A moment hierarchy for spins 2 on a ring of 13 with second-neighbour bonds

All 13 sites have spin s = 2. H = Σ J Sᵢ·Sⱼ over 26 bonds:
J = 2 on 1–3, 1–12, 2–4, 2–13, 3–5, 4–6, 5–7, 6–8, 7–9, 8–10, 9–11, 10–12, 11–13
J = 1 on 1–2, 1–13, 2–3, 3–4, 4–5, 5–6, 6–7, 7–8, 8–9, 9–10, 10–11, 11–12, 12–13
It has 1.2×10⁹ states and 26 site symmetries. Enclose its ground-state energy E₀.

Bounds are rounded outwards (lower ones down, upper ones up), and μ is rounded up. Gaps and percentages come from the printed bounds.

Luttinger–Tisza. The matrix J has det(x − J) = (x − 6)(x⁶ + 3x⁵ − 19x⁴ − 56x³ + 44x² + 105x + 25)². Its lowest eigenvalue is about −3.7033 (2-fold), so J + μ ⪰ 0 for μ = 3.704. Then H + ½Σ μSᵢ² is a sum of squares, and E₀ ≥ −½Σ μ s(s+1) = −½(13×3.704×6) ≥ −144.46. With s² instead, unentangled states have ⟨H⟩ ≥ −96.31.

Or split H into solvable pieces and their symmetry images, and add up the minima. S(A) sums the spins on the sites A:
  0.75 S₁·S(3,12) ≥ −0.75×2×(4 + 1) = −7.5 [13 images]
  0.25 S(1,2,3)² ≥ 0 [13 images]
Pairs in several pieces get their full J: 2×0.5 = 1 on 1–2; 2×0.75 + 0.5 = 2 on 1–3 (and pairs equivalent by symmetry). Subtract the squares' s(s+1) terms, 9.75×6 = 58.5. So E₀ ≥ −13×7.5 − 58.5 = −156.

Matrix-product states of spin 0 keeping 10, 30, 100 and 300 multiplets (12 s) certify E₀ ≤ −114.82, −118.31, −119.72 and −119.81. From below, minimize ⟨H⟩ over moments that obey ⟨O†O⟩ ≥ 0 for O in a growing span of operators, and two commutator conditions that any ground state meets. Quadratics are Sᵢ·Sⱼ, Sᵢ×Sⱼ and the symmetric traceless tensors SᵢᵃSⱼᵇ (also with i = j). Gaps are relative to the best trial energy, −119.81:
  the identity and the 13 spins, which is Luttinger–Tisza with the best μ (6 moments, <0.1 s): E₀ ≥ −144.43, gap 21%
  + quadratics on the 26 bonds (68 moments, 0.1 s): E₀ ≥ −123.44, gap 3.0%
  + quadratics on 52 pairs within distance 2 (141 moments, 0.2 s): E₀ ≥ −122.98, gap 2.6%
  + quadratics on all 78 pairs (153 moments, 0.3 s): E₀ ≥ −121.23, gap 1.2%
  + ⟨[H, Sᵢ·Sⱼ×Sₖ]⟩ = 0 (153 moments, 0.2 s): E₀ ≥ −121.18, gap 1.1%
  + ⟨[O†, [H, O]]⟩ ≥ 0 (153 moments, 0.8 s): E₀ ≥ −120.97, gap 0.97%
  + Sᵢ(Sⱼ·Sₖ) and Sᵢ·Sⱼ×Sₖ on connected sites (915 moments, 3 s): E₀ ≥ −120.20, gap 0.33%
So −9.247 ≤ E₀/13 ≤ −9.216. Entanglement gains at least −96.31 + 119.81 = 23.5, and the enclosure's width, 0.39, is 1.7% of that.

The quadratics gain 23.2 in reaching −121.23. That bound falls to −123.53 (10% of the gain lost) without Sᵢ·Sⱼ, falls to −139.27 (78% of the gain lost) without Sᵢ×Sⱼ and barely changes without the tensors.

Uncertified mean ⟨Sᵢ·Sⱼ⟩ in the last relaxation (trial state in brackets):
  distance 1: −0.15 (−0.09) on 13 pairs like 1–2, −4.55 (−4.57) on 13 pairs like 1–3
  distance 2: 0.12 (−0.03) on 13 pairs like 1–4, 2.55 (2.61) on 13 pairs like 1–5
  distance 3: 0.42 (0.59) on 13 pairs like 1–6, −1.39 (−1.52) on 13 pairs like 1–7
The pieces' gap of 30% arises as the trial state's unrounded correlations give 0.75 S₁·S(3,12) ≈ −6.85 against −7.5 and 0.25 S(1,2,3)² ≈ 2.1 against 0.

With ⟨H⟩ at most the trial energy, quadratics and commutators certify that in any ground state ⟨Sᵢ·Sⱼ⟩, averaged over the 13 pairs like 1–2, is in [−1.12, 0.2], which leaves its sign open. Likewise S(S+1) ≤ 3.4, so the total spin is at most 1.